Delsarte–Yudin and Cohn–Woo three-point bounds for 19 particles on the sphere S⁹ with the Yukawa repulsion exp(−3r)/r

N = 19 classical particles lie on the unit sphere in ℝ¹⁰, and r is the chord between two. The energy E sums exp(−3r)/r over all 171 pairs, and E₀ is its minimum.

Bounds are rounded outwards (lower ones down, upper ones up). The percentages that pairs and triples leave or close come from the printed bounds.

Write exp(−3r)/r as f(t), with t = x·y = 1 − r²/2. The zonal polynomials of S⁹ are P₁ = t, P₂ = (10t² − 1)/9, P₃ = (4t³ − t)/3, P₄ = (56t⁴ − 24t² + 1)/33, … By the addition theorem, each structure factor S_k = 1 + (2/19) Σ_pairs P_k(t) is a sum of squares. For h = Σ c_k P_k,
E = 180.5 c₀ − 9.5 h(1) + Σ_pairs (f − h) + 9.5 Σ_(k≥1) c_k S_k,
so E₀ ≥ 180.5 c₀ − 9.5 h(1) if h ≤ f and c₁, c₂, … ≥ 0.

Where should h touch f? The uniform moments are ⟨t^j⟩ = 0, 1/10, 0, … If S₁ to S_m vanished, a particle's 18 partners would have Σ t^j = 19⟨t^j⟩ − 1 = −1, 9/10, −1, … up to j = m. Rule m, the Gauss or Radau quadrature for these sums, puts w partners at each root t of a polynomial. As f's derivatives are nonnegative, its Hermite interpolant there is an h ≤ f. Each has c_k ≥ 0, and proves E₀ ≥ 9.5 Σ w f. The last column is the rule's own 1 + Σ w P_(m+1)(t), which no real configuration can make negative. All entries are calculated from the unrounded t and w.
m | polynomial | t (w) | f(t) | lower bound | S_(m+1)
1 | 18t + 1 | −1/18 (18) | 0.008804 | 1.505 | −0.94
2 | (t + 1)(170t + 1) | −1 (0.9), −0.006 (17.1) | 0.001239, 0.01001 | 1.63606 | 0.13
At m = 3, 80t² + 90t + 1 has a root outside (−1, 1). Rule 2 has S₄ = 2.4, S₅ = 0.085, S₆ = 1.7, S₇ = 0.11, S₈ = 2.0, and nothing negative up to k = 14, so by duality those degrees add nothing.

For an explicit h of degree 2, round the nodes to −1, 0, 0 (doubled where h is tangent). Calculated unrounded and shown to 7 decimals, f's divided differences are
order 0: 0.0012394, 0.0101608, 0.0101608
order 1: 0.0089215, 0.0266348
order 2: 0.0177134
h = 0.0012394 + 0.0089215(t + 1) + 0.0177134(t + 1)t
= 0.0101608 + 0.0266348t + 0.0177134t²
= 0.0119322 + 0.0266348 P₁ + 0.015942 P₂.
Here f − h = (t + 1)t² f⁽³⁾(ξ)/6 ≥ 0, h(1) = 0.054509 and E₀ ≥ 1.6359.

Could real particles follow rule 2? Call its shells A, B. The polynomials ℓ_a = Σ ℓ_ak P_k that are 1 on shell a and 0 on the others are −0.0059 − 1.0059 P₁, 1.0059 + 1.0059 P₁. Sums of their products would be uniform averages, so a pair in shell c, at t, would carry 19 Σ ℓ_ak ℓ_bk P_k(t)/n_k − ℓ_a(1)δ_bc − ℓ_b(1)δ_ac triangles with the other sides a and b, where n_k = 1, 10 counts harmonics. The table uses the unrounded t and ℓ.
ab on c | Gram determinant | count
AA on A | −4 | 0.102
AB on A | −1.012 | −0.202
BB on A | −0.0001 | 17.303
AA on B | −1.012 | −0.011
AB on B | −0.0001 | 0.91
BB on B | 1 | 15.191
The count is negative for AB on A and AA on B. The count is positive, although a negative determinant forbids the triangle, for AA on A, BB on A and AB on B.

For three distinct particles x, y, z let u = x·y, v = x·z, p = y·z − uv and q = (1 − u²)(1 − v²). The zonal polynomials of the azimuths about x become Q₀ = 1, Q₁ = p, Q₂ = (9p² − q)/8, Q₃ = (11p³ − 3pq)/8, Q₄ = (143p⁴ − 66p²q + 3q²)/80, Q₅ = (39p⁵ − 26p³q + 3pq²)/16, … Averaged over triples, M_k[i, j] = 17⟨u^i v^j Q_k⟩ + ⟨u^(i+j) (1 − u²)^k⟩ is positive semidefinite, by the same addition theorem, and the Gram determinant requires q ≥ p². A semidefinite program adds this up to total degree D, and interval arithmetic verifies its bound.
D | moments | nearest shells t (w) with w > 0.06, uncertified | lower bound | seconds
4 | 10 | −1 (0.9), −0.19 (0.2), −0.004 (16.9) | 1.63788 | 0.06
6 | 22 | −0.99 (0.9), −0.05 (1.5), 3×10⁻⁵ (15.6) | 1.63990 | 0.2
8 | 40 | −1 (0.5), −0.98 (0.5), −0.47 (0.1), −0.003 (17) | 1.64196 | 0.3
10 | 66 | −1 (0.8), −0.94 (0.1), −0.23 (0.2), −0.12 (0.4), 0.0005 (16.5) | 1.64247 | 1.2
12 | 101 | −1 (0.8), −0.93 (0.1), −0.2 (0.5), −4×10⁻⁵ (16.6) | no gain | 2.8
14 | 146 | −1 (0.8), −0.93 (0.1), −0.2 (0.4), 9×10⁻⁵ (16.6) | no gain | 5.2

The best of 1000 numerical descents has, numerically, 2 kinds of site (18 + 1). Its pairs lie at t = −0.995 (×9), −0.052 (×18), 0.003 (×144), where f = 0.001251, 0.008884, 0.01023 (at the unrounded t). Its verified energy gives 1.64247 ≤ E₀ ≤ 1.64476. Random positions average 2.978, so the correlation energy (the amount that the upper bound saves) is 1.333. Pairs alone leave 0.65% of the correlation energy. Triples close 20.9% of that at D = 4, 44.1% at D = 6, 67.8% at D = 8, 73.7% at D = 10, 73.7% at D = 12 and 73.7% at D = 14, leaving 0.17%.

At D = 8 the gain over pairs (uncertified) falls to 15% without M₁ and 19% without M₂. It stays above 95% without any one of q ≥ p², M₀, M₃ and M₄. At D = 14, S₁ to S₄ are 0.0013, 0.017, 0.14, 2.4 in the relaxed optimum and 0.00021, 0.047, 0.090, 2.4 in the trial. On the trial, the certificate's slack comes from M₂ (89%), M₀ (7%) and smaller terms (4%). No pair's slack can exceed the gap, so interval bounds on it show that a ground state has every r in [0.54, 0.68] or [0.86, 2].